Order of two Bloch levels at k = (1/2, 1/2, 0) in a base-centred orthorhombic lattice with space group Ccc2

A particle in the infinite continuum has H = −∇² + V, with

V = −C₁ − 1.5 C₂ + 0.4 C₃
C₁ = cos x cos y
C₂ = sin x sin y cos z
C₃ = cos 2y sin 2z

The coordinates are the phases bᵢ·r of the conventional cell's reciprocal basis, so ∇² = ∂x² + 0.75∂y² + 1.25∂z², with energies in units of ħ²b₁²/2m. Reciprocal vectors G = (h, j, l) have integer entries with h + j even, and |G|² = h² + 0.75j² + 1.25l².

At Bloch vector k = (1/2, 1/2, 0), sector A is even under (x, y, z) → (−x, −y, z). Sector B is odd under (−x, −y, z). Bound their lowest levels, E_A and E_B, and Δ = E_B − E_A.

Bounds are rounded outwards (lower ones down, upper ones up), and each term in a sum's upper bound is rounded up. Percentages, and bounds on Δ for this V, come from the printed numbers.

Term by term V ≥ −(1×1 + 1.5×1 + 0.4×1) = −2.9, and subdividing the cell proves V ≥ v = −1.67.

Sector A has symmetrized waves of kinetic energy 0.4375, 1.6875, 1.6875, …, of which ten are needed.

function | kinetic energy t | mean square
f₁ = cos(x/2 + y/2) | 0.4375 | 1/2
f₂ = cos(x/2 + y/2) cos z | 1.6875 | 1/4
f₃ = cos(x/2 − 3y/2) | 1.9375 | 1/2
f₄ = cos(3x/2 − y/2) | 2.4375 | 1/2
f₅ = cos(x/2 − 3y/2) cos z | 3.1875 | 1/4
f₆ = cos(3x/2 − y/2) cos z | 3.6875 | 1/4
f₇ = cos(3x/2 + 3y/2) | 3.9375 | 1/2
f₈ = cos(3x/2 + 3y/2) cos z | 5.1875 | 1/4
f₉ = cos(x/2 − 3y/2) sin 2z | 6.9375 | 1/4
f₁₀ = cos(x/2 + 5y/2) sin 2z | 9.9375 | 1/4

C₁f₁ = (1/4) f₁ + (1/4) f₃ + (1/4) f₄ + (1/4) f₇
C₂f₁ = −(1/4) f₂ + (1/4) f₅ + (1/4) f₆ − (1/4) f₈
C₃f₁ = (1/2) f₉ + (1/2) f₁₀
Vf₁ = −0.25 f₁ + 0.375 f₂ − 0.25 f₃ − 0.25 f₄ − 0.375 f₅ − 0.375 f₆ − 0.25 f₇ + 0.375 f₈ + 0.2 f₉ + 0.2 f₁₀

So f₁ has energy θ = 0.4375 − 0.25 = 0.1875, and squared couplings (after normalization) w₂ = 0.375²/2 = 0.0703125, w₃ = 0.25² = 0.0625, w₄ = 0.25² = 0.0625, w₅ = 0.375²/2 = 0.0703125, w₆ = 0.375²/2 = 0.0703125, w₇ = 0.25² = 0.0625, w₈ = 0.375²/2 = 0.0703125, w₉ = 0.2²/2 = 0.02 and w₁₀ = 0.2²/2 = 0.02. W = V − v is nonnegative with mean 1.42 in f₁, so Cauchy–Schwarz gives W ≥ |Wf₁⟩⟨Wf₁|/⟨f₁, Wf₁⟩ (Aronszajn). This rank-one term lifts the lowest level of −∇² + v from −1.2325 to at least E, for any E between that and the next level, 0.0175, at which Σ w/(t + v − E) ≤ 1.42²/(E + 1.2325) − 1.42. At E = −0.24 the left side is 0.0703125/0.2575 + 0.0625/0.5075 + 0.0625/1.0075 + 0.0703125/1.7575 + 0.0703125/2.2575 + 0.0625/2.5075 + 0.0703125/3.7575 + 0.02/5.5075 + 0.02/8.5075 ≤ 0.274 + 0.124 + 0.063 + 0.041 + 0.032 + 0.025 + 0.019 + 0.004 + 0.003 = 0.585 and the right is at least 0.611, so E_A ≥ −0.24. V averages −0.25 in f₂, so f₁ + u f₂ has energy (0.1875 + 0.375 u + 0.71875 u²)/(1 + 0.5 u²), and u = −0.29 gives E_A ≤ 0.14.

Sector B starts at t = 0.4375, 1.6875, 1.6875, …, of which ten are needed.

function | t | mean square
g₁ = sin(x/2 + y/2) | 0.4375 | 1/2
g₂ = sin(x/2 + y/2) cos z | 1.6875 | 1/4
g₃ = sin(x/2 − 3y/2) | 1.9375 | 1/2
g₄ = sin(3x/2 − y/2) | 2.4375 | 1/2
g₅ = sin(x/2 − 3y/2) cos z | 3.1875 | 1/4
g₆ = sin(3x/2 − y/2) cos z | 3.6875 | 1/4
g₇ = sin(3x/2 + 3y/2) | 3.9375 | 1/2
g₈ = sin(3x/2 + 3y/2) cos z | 5.1875 | 1/4
g₉ = sin(x/2 − 3y/2) sin 2z | 6.9375 | 1/4
g₁₀ = sin(x/2 + 5y/2) sin 2z | 9.9375 | 1/4

C₁g₁ = −(1/4) g₁ − (1/4) g₃ + (1/4) g₄ + (1/4) g₇
C₂g₁ = (1/4) g₂ − (1/4) g₅ + (1/4) g₆ − (1/4) g₈
C₃g₁ = (1/2) g₉ + (1/2) g₁₀
Vg₁ = 0.25 g₁ − 0.375 g₂ + 0.25 g₃ − 0.25 g₄ + 0.375 g₅ − 0.375 g₆ − 0.25 g₇ + 0.375 g₈ + 0.2 g₉ + 0.2 g₁₀

Here θ = 0.4375 + 0.25 = 0.6875, and w₂ = 0.375²/2 = 0.0703125, w₃ = 0.25² = 0.0625, w₄ = 0.25² = 0.0625, w₅ = 0.375²/2 = 0.0703125, w₆ = 0.375²/2 = 0.0703125, w₇ = 0.25² = 0.0625, w₈ = 0.375²/2 = 0.0703125, w₉ = 0.2²/2 = 0.02 and w₁₀ = 0.2²/2 = 0.02. Now W has mean 1.92, and E = −0.07 lies between −1.2325 and 0.0175. The sum is 0.0703125/0.0875 + 0.0625/0.3375 + 0.0625/0.8375 + 0.0703125/1.5875 + 0.0703125/2.0875 + 0.0625/2.3375 + 0.0703125/3.5875 + 0.02/5.3375 + 0.02/8.3375 ≤ 0.804 + 0.186 + 0.075 + 0.045 + 0.034 + 0.027 + 0.020 + 0.004 + 0.003 = 1.198, against 1.92²/1.1625 − 1.92 ≥ 1.251, so E_B ≥ −0.07. V averages 0.25 in g₂, so g₁ + u g₂ has energy (0.6875 − 0.375 u + 0.96875 u²)/(1 + 0.5 u²), and u = 0.29 gives E_B ≤ 0.64.

So far −0.21 ≤ Δ ≤ 0.88, which leaves the order open. Now let P project on a sector's n functions of least kinetic energy, listed above or not. Ritz's upper bound ignores the rest. Schur's lower bound keeps the couplings to them, but lowers V to −1.67 among them. Aronszajn's lowers W = V + 1.67 ≥ 0 to WP(PWP)⁻¹PW, and also bounds the second level, which Temple's inequality needs.

sector | n | Ritz (upper) | Schur | Aronszajn | Temple | (upper − best lower)/splitting | time
A | 1 | 0.19 | −0.32 | −0.24 | no bound | 105% | 10 ms
A | 3 | 0.14 | −0.16 | −0.10 | −1.77 | 59% | 38 ms
A | 7 | 0.078 | −0.013 | −0.006 | −0.178 | 21% | 39 ms
A | 17 | 0.0273 | 0.0188 | 0.0190 | −0.0219 | 2.0% | 35 ms
A | 38 | 0.02066 | 0.02029 | 0.02030 | 0.01693 | 0.088% | 51 ms
A | 87 | 0.020351 | 0.020340 | 0.020340 | 0.020162 | 0.0027% | 0.1 s
A | 192 | 0.02034098 | 0.02034088 | 0.02034088 | 0.02033831 | 2.4×10⁻⁵% | 0.8 s
B | 1 | 0.69 | −0.14 | −0.07 | no bound | 186% | 19 ms
B | 3 | 0.64 | −0.02 | 0.09 | no bound | 135% | 10 ms
B | 7 | 0.490 | 0.383 | 0.392 | 0.255 | 24% | 16 ms
B | 17 | 0.440 | 0.426 | 0.426 | 0.375 | 3.4% | 29 ms
B | 38 | 0.42962 | 0.42895 | 0.42896 | 0.42349 | 0.16% | 37 ms
B | 87 | 0.429055 | 0.429035 | 0.429035 | 0.428755 | 0.0049% | 0.1 s
B | 192 | 0.42903675 | 0.42903664 | 0.42903664 | 0.42903419 | 2.7×10⁻⁵% | 0.3 s

Hence 0.40869566 ≤ Δ ≤ 0.40869587, and A is lower. Among all the levels at this k (uncertified), E_A is band 1 and E_B is band 2.

First-order perturbation theory gives Δ = 0.5. Second order gives 0.1875 − 0.0703125/1.25 − 0.0625/1.5 − 0.0625/2 − 0.0703125/2.75 − 0.0703125/3.25 − 0.0625/3.5 − 0.0703125/4.75 − 0.02/6.5 − 0.02/9.5 ≈ −0.027 for A, which is provably too low, by about 12% of |Δ|. For B it gives 0.6875 − 0.0703125/1.25 − 0.0625/1.5 − 0.0625/2 − 0.0703125/2.75 − 0.0703125/3.25 − 0.0625/3.5 − 0.0703125/4.75 − 0.02/6.5 − 0.02/9.5 ≈ 0.473, which is provably too high, by about 11% of |Δ|.

With λV in place of V, second order predicts Δ ≈ 0.5 λ.

λ | predicted | certified Δ
−1 | −0.500 | [−0.409, −0.408]
0.25 | 0.125 | [0.123, 0.124]
0.5 | 0.250 | [0.237, 0.238]
1 | 0.500 | [0.408, 0.409]
2 | 1.00 | [0.525, 0.526]
4 | 2.00 | [0.414, 0.415]